Grand potential of free fermions on the triangular lattice with two types of bond at T = 1/2

The infinite triangular lattice has sites A and B in each cell (r₁,r₂). With a bare letter meaning cell 0, the bonds of type 1 are the translates of A–A(0,1), A–B, A–B(−1,0), A–B(0,−1) and A–B(−1,−1); those of type 2 are the translates of B–B(0,1). Spinless fermions hop with the one-particle matrix h, whose elements are −2 on type 1 and −1 on type 2, at zero chemical potential. With Boltzmann's constant 1, bound W = −T ln 2 − Ω, where Ω is the grand potential per site.

Bounds are rounded outwards (lower ones down, upper ones up), and the gaps between them come from the printed numbers. The factor by which the site weights grow is rounded up to a multiple of 1/2.

Over h's eigenvalues ε, Ω = ⟨ε⟩/2 − T⟨ln 2cosh(ε/2T)⟩. So W is the mean of g(x) = (1/2) ln cosh(√x) over the spectrum of x = h². As a sum of T ln(1 + x/ν²) over Matsubara frequencies ν, g has derivatives of alternating sign. The absolute entries of h map the site weights (7, 6) to (76, 68), at most 23/2 times as much, so x ≤ 529/4.

Summing the squares in a row of hᵏ gives the diagonal of h²ᵏ.
At A, h²: 6×2² = 24; h⁴: 24² + 4×8² + 8×6² + 6×4² = 1216; h⁶: 2×104² + 4×100² + 80² + 8×40² + 4×38² + 4×24² + 4×20² + 4×14² + 6×8² = 91680.
At B, h²: 4×2² + 2×1² = 18; h⁴: 18² + 4×8² + 8×6² + 4×4² + 2×1² = 934; h⁶: 4×100² + 2×67² + 64² + 4×38² + 8×32² + 4×24² + 4×16² + 4×14² + 4×8² + 2×1² = 71412.

For k = 0, 1, …, the moments mₖ = ⟨xᵏ⟩ begin 1, 21, 1075, 81546, 7383843, 725029246, 74359380430, 7840102442676. The means of (529/4 − x)xᵏ begin 445/4, 6809/4, 242491/4, 6801231/2, 1005935963/4, 43051474707/2.

A Gauss, Radau or Lobatto rule replaces the spectrum by a few weighted nodes with the same moments up to order K, fixing none, one or both ends of x's range as nodes. The others are the roots of a polynomial that is orthogonal under the weight which vanishes at those ends. The rule integrates a Hermite interpolant of g, whose remainder has one sign, so rules with a node at 0 give lower bounds and the others upper bounds.
K = 1: Lobatto gives (445/529) g(0) + (84/529) g(529/4), so W ≥ 0.858.
   Gauss gives g(21), so W ≤ 1.945.
K = 2: Radau gives (634/1075) g(0) + (441/1075) g(1075/21), so W ≥ 1.325.
   Radau gives 0.95127 g(6809/445) + 0.04873 g(529/4) ≈ 1.5310 + 0.2633, so W ≤ 1.795.
K = 3: Lobatto gives 0.4798 g(0) + 0.4946 g(35.61) + 0.02560 g(529/4) ≈ 0 + 1.304 + 0.138, so W ≥ 1.442.
   Gauss, from the roots of 634x² − 58971x + 556841, gives 0.85583 g(10.666) + 0.14417 g(82.349) ≈ 1.102 + 0.604, so W ≤ 1.706.
K = 4: Radau, from the roots of x² − 121.04x + 2312.8, gives 0.3658 g(0) + 0.5536 g(23.78) + 0.08055 g(97.26) ≈ 0 + 1.158 + 0.369, so W ≥ 1.527.
   Radau, from the roots of x² − 71.523x + 549.46, gives 0.7916 g(8.754) + 0.1941 g(62.77) + 0.01427 g(529/4) ≈ 0.898 + 0.702 + 0.077, so W ≤ 1.677.

Gaps are relative to the last row's midpoint, W ≈ 1.60, and some odd K are skipped.
K | W ≥ | W ≤ | gap/W
5 | 1.548 | 1.643 | 5.9%
6 | 1.567 | 1.630 | 3.9%
7 | 1.574 | 1.616 | 2.6%
8 | 1.583 | 1.611 | 1.8%
10 | 1.591 | 1.605 | 0.88%
12 | 1.5947 | 1.6010 | 0.39%
14 | 1.5964 | 1.5996 | 0.20%
16 | 1.5972 | 1.5988 | 0.10%
18 | 1.59752 | 1.59832 | 0.050%
20 | 1.59769 | 1.59811 | 0.026%
These rules and 20 exact moments took 0.2 s. The high-temperature series begins 21/4 − 1075/24 + 13591/15 − 13947259/560 ≈ −24039, with growing terms. At K = 8, knowing only x ≤ 529/2 gives W ≤ 1.614, and having no ceiling W ≤ 1.616, which multiply the gap by 1.1 and 1.2.

The derivatives of ½√x tanh(√x/2T) and of √x alternate too. At K = 20, the first gives the energy −1.8902 ≤ ⟨H − μN⟩ ≤ −1.8876 per site, hence for the entropy s = (⟨H − μN⟩ − Ω)/T, 0.1081 ≤ s ≤ 0.1142. The second gives −1.925 ≤ Ω ≤ −1.903 at T = 0.